Lehmann's bounds on four ¹A₁ levels of two electrons on charges 1, 1, 1, 1 and 1/2 (centred tetrahedron, R = 2 bohr)

Two electrons move in the continuum around fixed point charges: X(2), X(3), X(4) and X(5) form a regular tetrahedron, at a distance R from X(1) at its centre, where R = 2. In atomic units Ĥ = h₁ + h₂ + 1/r₁₂, with h = −∇²/2 − 1/r_X(1) − 1/r_X(2) − 1/r_X(3) − 1/r_X(4) − (1/2)/r_X(5). Energies omit the Coulomb energy among the centres, (1/2)/2 + 3·1/2 + 3·(1/2)/3.266 + 3·1/3.266 ≈ 3.128. The point group is C3v, with X(1) at (0, 0, 0.22), X(2) at (0.94, 1.63, −0.44) and X(5) at (0, 0, 2.22) and the others placed by symmetry. In the sector ¹A₁ (totally symmetric), the levels are E₀ ≤ E₁ ≤ …, with each multiplet counted once. Enclose the lowest few together.

Energy bounds are rounded outwards (lower ones and ρ down, upper ones up), and certified gaps are rounded up. Heights above E₀ and their percentages come from the printed bounds.

The states of h below −0.53 are counted by the eigenvalues above 1 of its Birman–Schwinger kernel. Expanding that in 1425 Sturmians, with a bound on the rest, shows that eigenvalue number 27 is at most 0.959, so there are only 26: 9×a₁ + 8×e + a₂. Gaussian orbitals |i⟩ approximate those, and 2×a₁ + 2×e more allow for correlation. Bounds on their residuals prove h ≥ Σ eᵢ|i⟩⟨i| − 0.53(1 − P), where P projects on all 32. These are the main ones used below, with their radius about the centre of charge, their mean inverse distance from each kind of centre (which shows where they sit) and their e:

orbital | √⟨r²⟩ | ⟨1/r_X(1)⟩ | ⟨1/r_X(2)⟩ | ⟨1/r_X(5)⟩ | e
1a₁ | 1.45 | 1.08 | 0.53 | 0.45 | −2.2410
1e | 2.19 | 0.53 | 0.61 | 0.33 | −1.6574
2a₁ | 2.25 | 0.63 | 0.46 | 0.55 | −1.4641
3a₁ | 2.71 | 0.66 | 0.41 | 0.45 | −1.2338
4a₁ | 3.0 | 0.39 | 0.37 | 0.44 | −0.9973
5a₁ | 4.4 | 0.34 | 0.28 | 0.29 | −0.7755
6a₁ | 4.4 | 0.32 | 0.29 | 0.33 | −0.7281

Without repulsion a configuration has its bare energy, the sum of its e. A state with an electron outside P is only known to lie above −2.2410 − 0.53 = −2.7710, a ceiling on every bound from these orbitals. Bazley's projection restores part of the repulsion: by Cauchy–Schwarz, 1/r₁₂ is at least the operator that is (Q r₁₂ Q)⁻¹ on a set Q of configurations and 0 elsewhere, so that replacement lowers every level.

Alone in Q, a configuration is lifted by 1/⟨r₁₂⟩, which is less than its true ⟨1/r₁₂⟩, while the others stay at their bare energies. The lowest few are:

sector | configuration | bare | ⟨r₁₂⟩ | bare + 1/⟨r₁₂⟩ | ⟨1/r₁₂⟩
¹A₁ | (1a₁)² | −2.2410 − 2.2410 = −4.4820 | 1.869 | −3.95 | 0.704
¹A₁ | 1a₁ 2a₁ | −2.2410 − 1.4641 = −3.7051 | 2.264 | −3.26 | 0.591
¹A₁ | 1a₁ 3a₁ | −2.2410 − 1.2338 = −3.4748 | 2.723 | −3.11 | 0.552
¹A₁ | (1e)² | −1.6574 − 1.6574 = −3.3148 | 2.469 | −2.91 | 0.606
¹A₁ | 1a₁ 4a₁ | −2.2410 − 0.9973 = −3.2383 | 3.134 | −2.92 | 0.394
¹A₁ | 1a₁ 5a₁ | −2.2410 − 0.7755 = −3.0165 | 4.275 | −2.78 | 0.316
¹A₁ | 1a₁ 6a₁ | −2.2410 − 0.7281 = −2.9691 | 4.295 | −2.74 | 0.308

That projection supplies a ρ ≤ Eₙ. Take the lowest n Ritz functions ψ of K correlated Gaussians, with upper bounds λ and residuals r = (Ĥ − λ)ψ. If their matrix of (Ĥ − x)(Ĥ − ρ) has k negative eigenvalues, then at least k levels lie between x and ρ, so Eₙ₋ₖ > x. That is Lehmann's bound. Even with half its kinetic energy, h is certified to stay above −2.9. So with T the electrons' kinetic energy and any s > 0, Ĥ + c ≥ (T + s)/2 for c = 5.8 + s/2. Dividing the product by Ĥ + c gives a weighted bound, in which (ρ + c)μ takes the place of ‖r‖² when x is near λ, for a certified μ ≥ 2⟨r|(T + s)⁻¹|r⟩. For comparison, "one by one" estimates the gap from applying that to single functions from the top down, each taking as its ρ the better of the result for the level above and Bazley's bound on it.

¹A₁ has 11·12/2 (a₁⊗a₁) + 10·11/2 (e⊗e) + 1·2/2 (a₂⊗a₂) = 122 configurations. With Q made from the lowest orbitals:

orbitals | size of Q | E₀ ≥ | E₁ ≥ | E₂ ≥ | E₃ ≥ | E₄ ≥
1 | 1 | −3.9471 | −3.7051 | −3.4748 | −3.3148 | −3.2383
3 | 2 | −3.9347 | −3.7051 | −3.4748 | −3.2383 | −3.0165
4 | 4 | −3.9283 | −3.4748 | −3.2507 | −3.2383 | −3.0165
5 | 7 | −3.9111 | −3.2506 | −3.2383 | −3.0670 | −3.0165
8 | 13 | −3.9093 | −3.2471 | −3.0663 | −3.0165 | −2.9691
13 | 25 | −3.9056 | −3.2339 | −3.0604 | −2.9691 | −2.9242
18 | 44 | −3.9031 | −3.2323 | −3.0515 | −2.9232 | −2.8558
26 | 82 | −3.9024 | −3.2303 | −3.0511 | −2.9186 | −2.8141
29 | 101 | −3.8971 | −3.2284 | −3.0400 | −2.9182 | −2.8116
32 | 122 | −3.8937 | −3.2244 | −3.0362 | −2.9152 | −2.8086

Take n = 4, ρ = −2.809, s = 1 and c = 6.3. In brackets is each Ritz value's gap to its weighted lower bound, with both rounded outwards:

K | λ₀ | λ₁ | λ₂ | λ₃ | seconds
4 | −3.726 (no bound) | −3.076 (no bound) | −2.870 (no bound) | −2.761 (no bound) | 0.5
8 | −3.818 (1.945) | −3.129 (1.440) | −2.930 (1.170) | −2.829 (1.128) | 1.2
16 | −3.854 (0.552) | −3.171 (0.784) | −2.979 (0.749) | −2.875 (0.735) | 2.9
32 | −3.866 (0.030) | −3.191 (0.352) | −2.996 (0.364) | −2.896 (0.349) | 7.5
64 | −3.8693 (0.0077) | −3.198 (0.032) | −3.002 (0.067) | −2.9055 (0.1478) | 24
128 | −3.8700 (0.0018) | −3.1997 (0.0074) | −3.004 (0.016) | −2.9072 (0.0340) | 83

At K = 128, the certified gaps compare with the estimates from the matrix's diagonal alone:

level | ‖r‖²/(ρ − λ) | unweighted gap | μ(ρ + c)/(ρ − λ) | weighted gap | one by one
E₀ | 0.109/1.0610 ≈ 0.10 | 0.18 | 0.000535·3.491/1.0610 ≈ 0.0018 | 0.0018 | 0.0025
E₁ | 0.113/0.3907 ≈ 0.29 | 0.72 | 0.000814·3.491/0.3907 ≈ 0.0073 | 0.0074 | 0.016
E₂ | 0.105/0.195 ≈ 0.54 | 0.54 | 0.000835·3.491/0.195 ≈ 0.015 | 0.016 | 0.032
E₃ | 0.104/0.0982 ≈ 1.1 | 0.57 | 0.000964·3.491/0.0982 ≈ 0.034 | 0.0340 | 0.034

level | leading configurations (uncertified) | best enclosure | height above E₀
E₀ | (1a₁)² 92% | [−3.8718, −3.8700] | —
E₁ | 1a₁ 2a₁ 86% | [−3.2071, −3.1997] | [0.6629, 0.6721] (±0.69%)
E₂ | 1a₁ 3a₁ 75%, 1a₁ 6a₁ 6% | [−3.020, −3.004] | [0.8500, 0.8678] (±1.0%)
E₃ | 1a₁ 4a₁ 78%, (1e)² 10% | [−2.9152, −2.9072] (Bazley's) | [0.9548, 0.9646] (±0.51%)